The hyperfine ground state of a copper complex with 6 nuclei

A spin 1/2, S₁, has H = Σ A S₁·I (model values, MHz) with 1 × ⁶³Cu (I = 3/2, A = 30), 1 × ¹⁴N (I = 1, A = 20), 1 × ³¹P (I = 1/2, A = 3), 1 × ¹⁴N (I = 1, A = 1) and 2 × ³¹P (I = 1/2, A = −4). Bound the lowest energy E₀.

Bounds are rounded outwards (lower ones down, upper ones up), term by term in the sums for δ. Errors come from the printed bounds.

E₀ is at least the sum of the minima of H's parts, and for spins a ≤ b a dot product lies between −a(b+1) and ab. Nucleus by nucleus, E₀ ≥ −30×(1/2)×(3/2 + 1) − 20×(1/2)×(1 + 1) − 3×(1/2)×(1/2 + 1) − 1×(1/2)×(1 + 1) − 2×4×(1/2)×(1/2) = −62.75.

Call the groups' total spins S₂ to S₆. A star of bonds has no sign problem, so by Perron–Frobenius the ground state has each at its largest size, K = 3/2 for S₂, 1 for S₃, 1/2 for S₄, 1 for S₅ and 2×1/2 = 1 for S₆. Lieb–Mattis gives its total spin, S = |3/2 + 1 + 1/2 + 1 − 1 − 1/2| = 5/2. The collinear state gives E₀ ≤ −(1/2)×(30×3/2 + 20×1 + 3×1/2 + 1×1 + 4×1) = −35.75, and group by group E₀ ≥ −30×(1/2)×(3/2 + 1) − 20×(1/2)×(1 + 1) − 3×(1/2)×(1/2 + 1) − 1×(1/2)×(1 + 1) − 4×(1/2)×1 = −62.75.

Slice the couplings into nested layers, each with one coupling to a sum of spins S(…):
  10 S₁·S₂ ≥ −10×(1/2)×(3/2 + 1) = −12.5
  17 S₁·S(2,3) ≥ −17×(1/2)×(5/2 + 1) = −29.75
  2 S₁·S(2,3,4) ≥ −2×(1/2)×(3 + 1) = −4
  S₁·S(2,3,4,5) ≥ −1×(1/2)×(4 + 1) = −2.5
  −4 S₁·S₆ ≥ −4×(1/2)×1 = −2
So E₀ ≥ −50.75.

The negative couplings give at least −2, and the positive ones can be treated better. For spin 1/2 and A > 0 the ground state has every group up and the central spin down, mixed with single flip-flops. Its energy is −ΣAK/2 − δ, where the secular equation reads δ = Σ A²K/(2ΣAK + 2δ − A). Here 2ΣAK = 135 and A²K = 30²×3/2 = 1350, 20²×1 = 400, 3²×1/2 = 4.5, 1²×1 = 1. The right side falls with δ, so upper and lower bounds alternate, starting from half the largest A:
  δ ≤ 15 gives δ ≥ 1350/135 + 400/145 + 4.5/162 + 1/164 ≥ 10 + 2.75 + 0.02 + 0.006 = 12.776
  δ ≥ 12.776 gives δ ≤ 1350/130.552 + 400/140.552 + 4.5/157.552 + 1/159.552 ≤ 10.35 + 2.85 + 0.03 + 0.007 = 13.237
  δ ≤ 13.237 gives δ ≥ 1350/131.474 + 400/141.474 + 4.5/158.474 + 1/160.474 ≥ 10.268 + 2.827 + 0.028 + 0.006 = 13.129
  δ ≥ 13.129 gives δ ≤ 1350/131.258 + 400/141.258 + 4.5/158.258 + 1/160.258 ≤ 10.286 + 2.832 + 0.029 + 0.007 = 13.154
So E₀ ≥ −2 − (135/4 + 13.154) = −48.904.

From above, couple spins of sizes a and b to c (a ⊗ b → c), step by step. In a coupled state Sᵢ acts as gᵢS(X) (projection theorem), with g = 1 at first. Joining X to Y adds the energy G times the product S(X)·S(Y), where G = Σ A gᵢgⱼ over the bonds between them:
  Align S(2,3) to 5/2: g = 2/5 for spin 1 and 3/5 for spin 3/2.
  S₁ with S(2,3), 1/2 ⊗ 5/2 → 2: product (6 − 0.75 − 8.75)/2 = −1.75, G = 30×(3/5) + 20×(2/5) = 26, energy −45.5; g scales by (0.75 − 1.75)/6 = −1/6 and 7/6.
  S(1,2,3) with S₄, 2 ⊗ 1/2 → 5/2: product (8.75 − 6 − 0.75)/2 = 1, G = 3×(−1/6) = −0.5, energy −0.5; g scales by (6 + 1)/8.75 = 4/5 and 1/5.
  S(1,2,3,4) with S₆, 5/2 ⊗ 1 → 3/2: product (3.75 − 8.75 − 2)/2 = −3.5, G = −4×(−2/15) = 8/15, energy −28/15; g scales by (8.75 − 3.5)/3.75 = 7/5 and −2/5.
  S(1,2,3,4,6) with S₅, 3/2 ⊗ 1 → 5/2: product (8.75 − 3.75 − 2)/2 = 1.5, G = 1×(−14/75) = −14/75, energy −0.28.
So E₀ ≤ −45.5 − 0.5 − 28/15 − 0.28 = −3611/75, with S = 5/2.

Diagonalizing 41 states certifies −48.773 ≤ E₀ ≤ −48.772 MHz. Measured from the upper end, and relative to the 13.022 that it gains below the collinear state, the errors are 107% for nuclei, 107% for groups, 15% for layers, 1.0% for δ and 4.8% for the coupled state. At total Sᶻ = 5/2, ⟨Sᶻ⟩ ≈ −0.286 for S₁, 1.146 for S₂, 0.818 for S₃, 0.478 for S₄, 0.991 for S₅ and −0.647 for S₆.